Zero-point energy of ⁸⁰Se₂⁺ from local energies

The ²Π state of ⁸⁰Se₂⁺, not rotating and with electron spin ignored, is modelled in cm⁻¹ on the whole line by

H = −1.08 d²/dx² + V, V = 40550y² + 200y³ + 700y⁴, y = 1 − e⁻ˣ < 1.

Here x = 1.6(r − 2.127) for a bond length r in Å, and the reduced mass 39.958 u gives the kinetic coefficient K = 1.08. V was fitted to CCSD(T)/def2-TZVPP energies from 1.92 to 2.38 Å (rms error 0.3 cm⁻¹ about its unrounded minimum) and made to keep a single well outside that range; the rounded numbers define H.

Enclose the lowest eigenvalue E₀, and test the spectroscopic formulas for ⁸⁰Se₂⁺ against it. All claims are about this model, not about experiment.

Bounds, including any figure marked "at least", are rounded outwards (lower ones down, upper ones up). Slacks and percentages come from the printed numbers.

Expanding, V = 40550(x² − 0.9951x³ + 0.5932x⁴ + …). Perturbation theory then gives levels Y₀₀ + ωₑ(v + ½) − ωₑxₑ(v + ½)², with ωₑ = 2√(1.08·40550) = 418.5403206, ωₑxₑ = 1.0440937 and Dunham's constant Y₀₀ = 0.0063198.

A Morse curve D(y − η)² has levels (2v + 1)√(KD)(1 − η) − K(v + ½)². With D = 40539.8 and η = −8×10⁻⁶, V minus that curve is about −2.595×10⁻⁶ − 0.6486y + 10.2y² + 200y³ + 700y⁴, which is at least −0.008 (lowest at y = 0.020). So

E₀ ≥ √(1.08·40539.8)·1.000008 − 1.08/4 − 0.008 ≥ 208.967.

For A = d/dx + W(y), H = K A†A + U with U = V − KW² + K(1 − y)dW/dy, so E₀ ≥ min U. A linear W repeats the Morse comparison. A term wy² in W would cancel the 200y³ at w ≈ 0.478, and keeps U bounded below for |w| < √(700/1.08) = 25.5. Take

W = −0.49753 + 193.776y + 0.48y²,
U ≈ 209.01074 + 0.002966y − 3.59y² − 0.907y³ + 699.8y⁴.

U has minima 209.00610 at y = −0.050 and 209.00617 at y = 0.051, so E₀ ≥ 209.0061. That removes 81% of the Morse bound's slack. It is still 0.0093 under the best upper bound below, 209.0154312. In an uncertified grid solution the discarded K⟨A†A⟩ accounts for under 10⁻⁵ cm⁻¹, and the rest is the mean of U above the bound.

From above, take φ = exp(−193.3x − 193.8e⁻ˣ). Integrating by parts, 387.6⟨yⁿ⁺¹⟩ = (1 − n)⟨yⁿ⟩ + n⟨yⁿ⁻¹⟩, so ⟨y⟩ = 0.002580, ⟨y²⟩ = 0.002579979360, ⟨y³⟩ = 6.6563×10⁻⁶ and ⟨y⁴⟩ = 1.99345×10⁻⁵. The kinetic energy is 1.08·193.3/2, and

E₀ ≤ ⟨H⟩ ≈ 104.3820000 + 104.6181631 + 0.0013313 + 0.0139542, at most 209.015449.

The local energy Hφ/φ ≈ 209.034 − 13.12y² + 200y³ + 700y⁴ has variance σ² = 0.010133. Also V ≥ 40500y², which puts E₁ above 624.9. Temple's inequality, E₀ ≥ ⟨H⟩ − σ²/(E₁ − ⟨H⟩), then lowers ⟨H⟩ by 0.010133/(624.9 − 209.015449) ≈ 0.0000244, to E₀ ≥ 209.015424.

Now multiply φ by a polynomial F(y). Any positive ψ gives Barta's bound E₀ ≥ min Hψ/ψ, which is the factorization with W = −ψ′/ψ; a linear program chooses F for it. Temple's bound uses the F of lowest energy (Ritz's). Each slack is the distance below 209.0154312, relative to the anharmonic shift |E₀ − ωₑ/2| = 0.255.

degree ≤ | Barta | slack | Temple | slack | Ritz (upper) | time
0 | 207.82 | 469% | 209.015424 | 0.0028% | 209.015449 | 200 ms
2 | 208.975 | 16% | 209.0154247 | 0.0025% | 209.0154344 | 400 ms
4 | 209.003 | 4.9% | 209.0154311 | 3.9×10⁻⁵% | 209.0154312 | 400 ms
6 | 209.01532 | 0.044% | 209.0154311 | 3.9×10⁻⁵% | 209.0154312 | 700 ms
8 | 209.0154285 | 0.0011% | 209.0154311 | 3.9×10⁻⁵% | 209.0154312 | 1.3 s

Barta's certificate for degree ≤ 6 is F = 1 − 0.0024201y + 0.0086465y² − 0.15072y³ − 0.532y⁴ − 0.405y⁵ + 0.082y⁶. Its local energy dips to 209.015323 at y = −0.098, 209.015320 at y = −0.007 and 209.015320 at y = 0.080, while φ has an rms width of 0.051 in y. Sturm's theorem shows that neither F nor (H − 209.01532)(Fφ)/φ has a root with y ≤ 1.

Barta's bound passes Temple's for φ alone at degree 8. For ⁸⁰Se₂⁺ the best enclosure is 209.0154311 ≤ E₀ ≤ 209.0154312 cm⁻¹. Hence ωₑ/2 = 209.270 is too high by at least 0.25, ωₑ/2 − ωₑxₑ/4 = 209.00914 is too low by at least 0.0062 and ωₑ/2 − ωₑxₑ/4 + Y₀₀ = 209.0154567 is too high by at least 2.5×10⁻⁵.

Gaps and ratios use the printed bounds unless stated. Intermediate decimals and uncertified values are each rounded from full precision. The final lower bound is the table's at degree 4, and the worked certificates are lower rungs.